Bazley against Temple for masses 2, 1 and 10 and charges −3/4, −1 and 20

In the 3D continuum (ħ = 1), three particles with masses 2, 1 and 10 and charges −3/4, −1 and 20 have
H = p₁²/4 + p₂²/2 + p₃²/20 + 3/(4r₁₂) − 15/r₁₃ − 20/r₂₃.
E is the bottom of the spectrum at zero total momentum.

Final and intermediate bounds are rounded outwards (lower ones down, upper ones up), with the masses around a fixed centre rounded up. Gaps come from the printed bounds.

1. Bazley's projection. Since p₃² = (p₁ + p₂)² = p₁²/4 − p₂²/3 + (4/3)((3/4)p₁ + p₂)², the kinetic energy is at least that of masses 1.91 and 1.04 around a fixed centre. Without 3/(4r₁₂) the ground state is exp(−28.65r₁₃ − 20.8r₂₃), at −1719/8 − 208 = −3383/8, and the next level is 156 higher. That alone gives E ≥ −422.875. The bare ground state has ⟨r₁₂⟩ = 3/57.3 + 3/41.6 − (3·28.65² + 7·28.65·20.8 + 3·20.8²)/(2·49.45³) ≤ 0.09168, so by Cauchy–Schwarz 3/(4r₁₂) is at least (3/4)/0.09168 times its projector. That lifts this one state and leaves the next level where it is.
E ≥ −3383/8 + min((3/4)/0.09168, 156) ≥ −414.695. It also shows that H's second level is at least −266.875.

2. Unscreened exponents. For ψ = exp(−25r₁₃ − 18.2r₂₃),
Hψ/ψ = −369.682 + 0.02/r₂₃ + 3/(4r₁₂) − 45.5·cos θ, with θ the angle at 3.
1/r₁₃ has mean and standard deviation 25, and 1/r₂₃ has 18.2; cos θ has mean 0 and variance 1/3. These are independent. Particle 2's cloud has the potential 1/r − (18.2 + 1/r)e^(−36.4r), and ⟨1/r₁₂²⟩ = ∫k dk/((1 + k²/2500)(1 + k²/1324.96))².
⟨1/r₁₂⟩ = 25·18.2·(25² + 3·25·18.2 + 18.2²)/43.2³ ≈ 13.100269
⟨1/r₁₂²⟩ = 2·455²·956.24/293.76² − 8·455⁴·ln(25/18.2)/293.76³ ≈ 294.34648, so Var(1/r₁₂) ≈ 122.73
⟨1/(r₁₂r₁₃)⟩ = 25²·18.2·61.4/43.2² ≈ 374.24179, so their covariance is about 46.735
⟨1/(r₁₂r₂₃)⟩ = 18.2²·25·68.2/43.2² ≈ 302.62142, so their covariance is about 64.197
⟨cos θ/r₁₂⟩ = 455²/43.2³ ≈ 2.5679
H's mean is −369.682 + 0.02·18.2 + (3/4)·13.100269, between −359.493 and −359.492, so E ≤ −359.492. Its variance, about (0.02·18.2)² + 45.5²/3 + (9/16)·122.73 + 0.03·64.197 − 68.25·2.5679, is at most 586.0.
Temple's inequality, mean − variance/(second level − mean), gives E ≥ −359.493 − 586.0/(359.492 − 266.875) ≥ −365.821.

3. Screened exponents. For ψ = exp(−24.7r₁₃ − 18r₂₃),
Hψ/ψ = −361.227 − 0.18/r₁₃ − 0.2/r₂₃ + 3/(4r₁₂) − 44.46·cos θ.
1/r₁₃ has mean and standard deviation 24.7, and 1/r₂₃ has 18.
⟨1/r₁₂⟩ = 24.7·18·(24.7² + 3·24.7·18 + 18²)/42.7³ ≈ 12.95113
⟨1/r₁₂²⟩ = 2·444.6²·934.09/286.09² − 8·444.6⁴·ln(24.7/18)/286.09³ ≈ 287.6739, so Var(1/r₁₂) ≈ 119.94
⟨1/(r₁₂r₁₃)⟩ = 24.7²·18·60.7/42.7² ≈ 365.5942, so their covariance is about 45.701
⟨1/(r₁₂r₂₃)⟩ = 18²·24.7·67.4/42.7² ≈ 295.8327, so their covariance is about 62.712
⟨cos θ/r₁₂⟩ = 444.6²/42.7³ ≈ 2.5390
H's mean is −361.227 − 0.18·24.7 − 0.2·18 + (3/4)·12.95113, between −359.560 and −359.559, so E ≤ −359.559. Its variance, about (0.18·24.7)² + (0.2·18)² + 44.46²/3 + (9/16)·119.94 − 0.27·45.701 − 0.3·62.712 − 66.69·2.5390, is at most 558.7.
Temple's inequality gives E ≥ −359.560 − 558.7/(359.559 − 266.875) ≥ −365.589.

Result: −365.589 ≤ E ≤ −359.559. Relative to the trial state's total binding, 359.559, the gaps are 17.6% (no repulsion), 15.3% (Bazley), 1.7% (Temple, unscreened exponents) and 1.7% (Temple, screened exponents). A large basis gives −360.467 (uncertified), 5.122 above the lower bound and 0.908 below the upper. By Eckart's inequality, the ground state's weight in exp(−24.7r₁₃ − 18r₂₃) is at least (359.559 − 266.875)/(365.589 − 266.875) ≥ 0.938.

Second case. Three particles with masses 1/2, 1 and 5 and charges −3/2, −1 and 4 have
H = p₁² + p₂²/2 + p₃²/10 + 3/(2r₁₂) − 6/r₁₃ − 4/r₂₃.

1. Bazley's projection. Since p₃² = (p₁ + p₂)² = −p₁²/3 + p₂²/4 + (3/4)((4/3)p₁ + p₂)², the kinetic energy is at least that of masses 0.518 and 0.953 around a fixed centre. Without 3/(2r₁₂) the ground state is exp(−3.108r₁₃ − 3.812r₂₃), at −9.324 − 7.624 = −16.948, and the next level is 5.718 higher. That alone gives E ≥ −16.948. The bare ground state has ⟨r₁₂⟩ = 3/6.216 + 3/7.624 − (3·3.108² + 7·3.108·3.812 + 3·3.812²)/(2·6.92³) ≤ 0.6415, so by Cauchy–Schwarz 3/(2r₁₂) is at least (3/2)/0.6415 times its projector.
E ≥ −16.948 + min((3/2)/0.6415, 5.718) ≥ −14.610. It also shows that H's second level is at least −11.23.

2. Unscreened exponents. For ψ = exp(−2.73r₁₃ − 3.33r₂₃),
Hψ/ψ = −14.85153 + 0.006/r₁₃ − 0.004/r₂₃ + 3/(2r₁₂) − 1.81818·cos θ, with θ the angle at 3.
1/r₁₃ has mean and standard deviation 2.73, and 1/r₂₃ has 3.33; cos θ has mean 0 and variance 1/3. These are independent. Particle 2's cloud has the potential 1/r − (3.33 + 1/r)e^(−6.66r), and ⟨1/r₁₂²⟩ = ∫k dk/((1 + k²/29.8116)(1 + k²/44.3556))².
⟨1/r₁₂⟩ = 2.73·3.33·(2.73² + 3·2.73·3.33 + 3.33²)/6.06³ ≈ 1.87151
⟨1/r₁₂²⟩ = 2·9.0909²·18.5418/3.636² − 8·9.0909⁴·ln(3.33/2.73)/3.636³ ≈ 5.98941, so Var(1/r₁₂) ≈ 2.4869
⟨1/(r₁₂r₁₃)⟩ = 2.73²·3.33·9.39/6.06² ≈ 6.34585, so their covariance is about 1.2366
⟨1/(r₁₂r₂₃)⟩ = 3.33²·2.73·8.79/6.06² ≈ 7.24594, so their covariance is about 1.0138
⟨cos θ/r₁₂⟩ = 9.0909²/6.06³ ≈ 0.37136
H's mean is −14.85153 + 0.006·2.73 − 0.004·3.33 + (3/2)·1.87151, between −12.042 and −12.041, so E ≤ −12.041. Its variance, about (0.006·2.73)² + (0.004·3.33)² + 1.81818²/3 + (9/4)·2.4869 + 0.018·1.2366 − 0.012·1.0138 − 5.45454·0.37136, is at most 4.683.
Temple's inequality, mean − variance/(second level − mean), gives E ≥ −12.042 − 4.683/(12.041 − 11.23) ≥ −17.817.

3. Screened exponents. For ψ = exp(−2.5r₁₃ − 3r₂₃),
Hψ/ψ = −12.275 − 0.5/r₁₃ − 0.4/r₂₃ + 3/(2r₁₂) − 1.5·cos θ.
1/r₁₃ has mean and standard deviation 2.5, and 1/r₂₃ has 3.
⟨1/r₁₂⟩ = 2.5·3·(2.5² + 3·2.5·3 + 3²)/5.5³ ≈ 1.701728
⟨1/r₁₂²⟩ = 2·7.5²·15.25/2.75² − 8·7.5⁴·ln(3/2.5)/2.75³ ≈ 4.950472, so Var(1/r₁₂) ≈ 2.0546
⟨1/(r₁₂r₁₃)⟩ = 2.5²·3·8.5/5.5² ≈ 5.268595, so their covariance is about 1.0143
⟨1/(r₁₂r₂₃)⟩ = 3²·2.5·8/5.5² ≈ 5.950413, so their covariance is about 0.84523
⟨cos θ/r₁₂⟩ = 7.5²/5.5³ ≈ 0.33809
H's mean is −12.275 − 0.5·2.5 − 0.4·3 + (3/2)·1.701728, between −12.173 and −12.172, so E ≤ −12.172. Its variance, about (0.5·2.5)² + (0.4·3)² + 1.5²/3 + (9/4)·2.0546 − 1.5·1.0143 − 1.2·0.84523 − 4.5·0.33809, is at most 4.319.
Temple's inequality gives E ≥ −12.173 − 4.319/(12.172 − 11.23) ≥ −16.758.

4. Retuned exponents, aimed at Temple's bound. For ψ = exp(−2.57r₁₃ − 3.17r₂₃),
Hψ/ψ = −13.29473 − 0.346/r₁₃ − 0.196/r₂₃ + 3/(2r₁₂) − 1.62938·cos θ.
1/r₁₃ has mean and standard deviation 2.57, and 1/r₂₃ has 3.17.
⟨1/r₁₂⟩ = 2.57·3.17·(2.57² + 3·2.57·3.17 + 3.17²)/5.74³ ≈ 1.770274
⟨1/r₁₂²⟩ = 2·8.1469²·16.6538/3.444² − 8·8.1469⁴·ln(3.17/2.57)/3.444³ ≈ 5.360165, so Var(1/r₁₂) ≈ 2.2263
⟨1/(r₁₂r₁₃)⟩ = 2.57²·3.17·8.91/5.74² ≈ 5.662125, so their covariance is about 1.1125
⟨1/(r₁₂r₂₃)⟩ = 3.17²·2.57·8.31/5.74² ≈ 6.513717, so their covariance is about 0.90195
⟨cos θ/r₁₂⟩ = 8.1469²/5.74³ ≈ 0.35095
H's mean is −13.29473 − 0.346·2.57 − 0.196·3.17 + (3/2)·1.770274, between −12.150 and −12.149, so E ≤ −12.149. Its variance, about (0.346·2.57)² + (0.196·3.17)² + 1.62938²/3 + (9/4)·2.2263 − 1.038·1.1125 − 0.588·0.90195 − 4.88814·0.35095, is at most 3.671.
Temple's inequality gives E ≥ −12.150 − 3.671/(12.149 − 11.23) ≥ −16.145.

Result: −14.610 ≤ E ≤ −12.172. Relative to the trial state's total binding, 12.172, the gaps are 39.2% (no repulsion), 20.0% (Bazley), 46.4% (Temple, unscreened exponents), 37.7% (Temple, screened exponents) and 32.6% (Temple, retuned exponents). A large basis gives −12.229 (uncertified). By Eckart's inequality, the ground state's weight in exp(−2.5r₁₃ − 3r₂₃) is at least (12.172 − 11.23)/(14.610 − 11.23) ≥ 0.27.